Building the Kantorovich potential of three electrons on 8 sites of a triangular lattice

A finite lattice model has three electrons, at most one per site. Along two unit vectors at 60°, the sites are A (2,0), B (1,1), C (2,1), D (1,2), E (2,2), F (0,3), G (1,3), H (2,3):

   A
  B C
   D E
  F G H

The softened Coulomb pair energy 120/√(r² + 1) is rounded to w = 85, 60, 54, 42, 38 at squared distances r² = 1, 3, 4, 7, 9. The mean occupations are ρ = A 0.2, B 0.6, C 0.6, D 0.3, E 0.1, F 0.2, G 0.4, H 0.6. A plan is a mixture of configurations (lists of occupied sites) with these means, and V is the least mean repulsion of any plan. No quantum state with these occupations has less.

The pair energies are
   B  C  D  E  F  G  H
A 85 85 60 54 42 42 38
B    85 85 60 60 54 42
C       85 85 54 60 54
D          85 85 85 60
E             60 85 85
F                85 54
G                   85

Given any potential u on the sites, call a configuration's repulsion minus its sum of u its net energy. If c is the lowest of the 56 net energies, averaging gives V ≥ c + Σ u_i ρ_i. Start from the Hartree potential Σ_{j≠i} w_ij ρ_j, rounded: u = A 173, B 158, C 169, D 210, E 220, F 175, G 179, H 137. The lowest is AEF, with c = 156 − 173 − 220 − 175 = −412, so V ≥ −412 + 504.6 = 92.6.

If every lowest configuration has at most k electrons in a set S, but ρ(S) > k, raising u on S by δ gains δ(ρ(S) − k), until a fuller configuration ties. Each step scans many sets for an S with a large gain. It lists the configurations that are lowest, then one that ties with them soonest and its present net energy.
1. S = BCH has ρ = 1.8 but gets none from AEF. BEF has 1 there, at 180 − 158 − 220 − 175 = −373, so δ = 39. Now u = (173, 197, 208, 210, 220, 175, 179, 176), c = −412, V ≥ 162.8.
2. S = BCDG has ρ = 1.9 but gets at most 1 from AEF, BEF. BCH has 2 there, at 181 − 197 − 208 − 176 = −400, so δ = 12. Now u = (173, 209, 220, 222, 220, 175, 191, 176), c = −424, V ≥ 173.6.
3. S = AFGH has ρ = 1.4 but gets 1 from BCH, BEF. ADH has 2 there, at 158 − 173 − 222 − 176 = −413, so δ = 11. Now u = (184, 209, 220, 222, 220, 186, 202, 187), c = −435, V ≥ 178.
4. S = CDFG has ρ = 1.5 but gets 1 from ADH, BCH, BEF. BCG has 2 there, at 199 − 209 − 220 − 202 = −432, so δ = 3. Now u = (184, 209, 223, 225, 220, 189, 205, 187), c = −438, V ≥ 179.5.
5. S = BDFGH has ρ = 2.1 but gets 2 from ADH, BCG, BCH, BEF. BDH has 3 there, at 187 − 209 − 225 − 187 = −434, so δ = 4. Now u = (184, 213, 223, 229, 220, 193, 209, 191), c = −446, V ≥ 179.9.
6. S = EGH has ρ = 1.1 but gets 1 from ADH, BCG, BCH, BDH, BEF. BEG has 2 there, at 199 − 213 − 220 − 209 = −443, so δ = 3. Now u = (184, 213, 223, 229, 223, 193, 212, 194), c = −449, V ≥ 180.2.
7. S = FGH has ρ = 1.2 but gets 1 from ADH, BCG, BCH, BDH, BEF, BEG. CFH has 2 there, at 162 − 223 − 193 − 194 = −448, so δ = 1. Now u = (184, 213, 223, 229, 223, 194, 213, 195), c = −450, V ≥ 180.4.

The lowest configurations can now be mixed into ρ, and such a plan attains the bound:
probability | configuration | repulsion | sum of u
0.3 | BCG | 85 + 54 + 60 = 199 | 649
0.2 | ADH | 60 + 38 + 60 = 158 | 608
0.2 | CFH | 54 + 54 + 54 = 162 | 612
0.1 | BCH | 85 + 42 + 54 = 181 | 631
0.1 | BDH | 85 + 42 + 60 = 187 | 637
0.1 | BEG | 60 + 54 + 85 = 199 | 649
Hence V = 0.3·199 + 0.2·158 + 0.2·162 + 0.1·181 + 0.1·187 + 0.1·199 = 180.4, which is 71.81 below the mean field, Σ_{i<j} w_ij ρ_i ρ_j = 252.21. Relative to that 71.81, the gap was 122% initially, 9.5% after step 2, 1.3% after step 4 and 0.28% after step 6.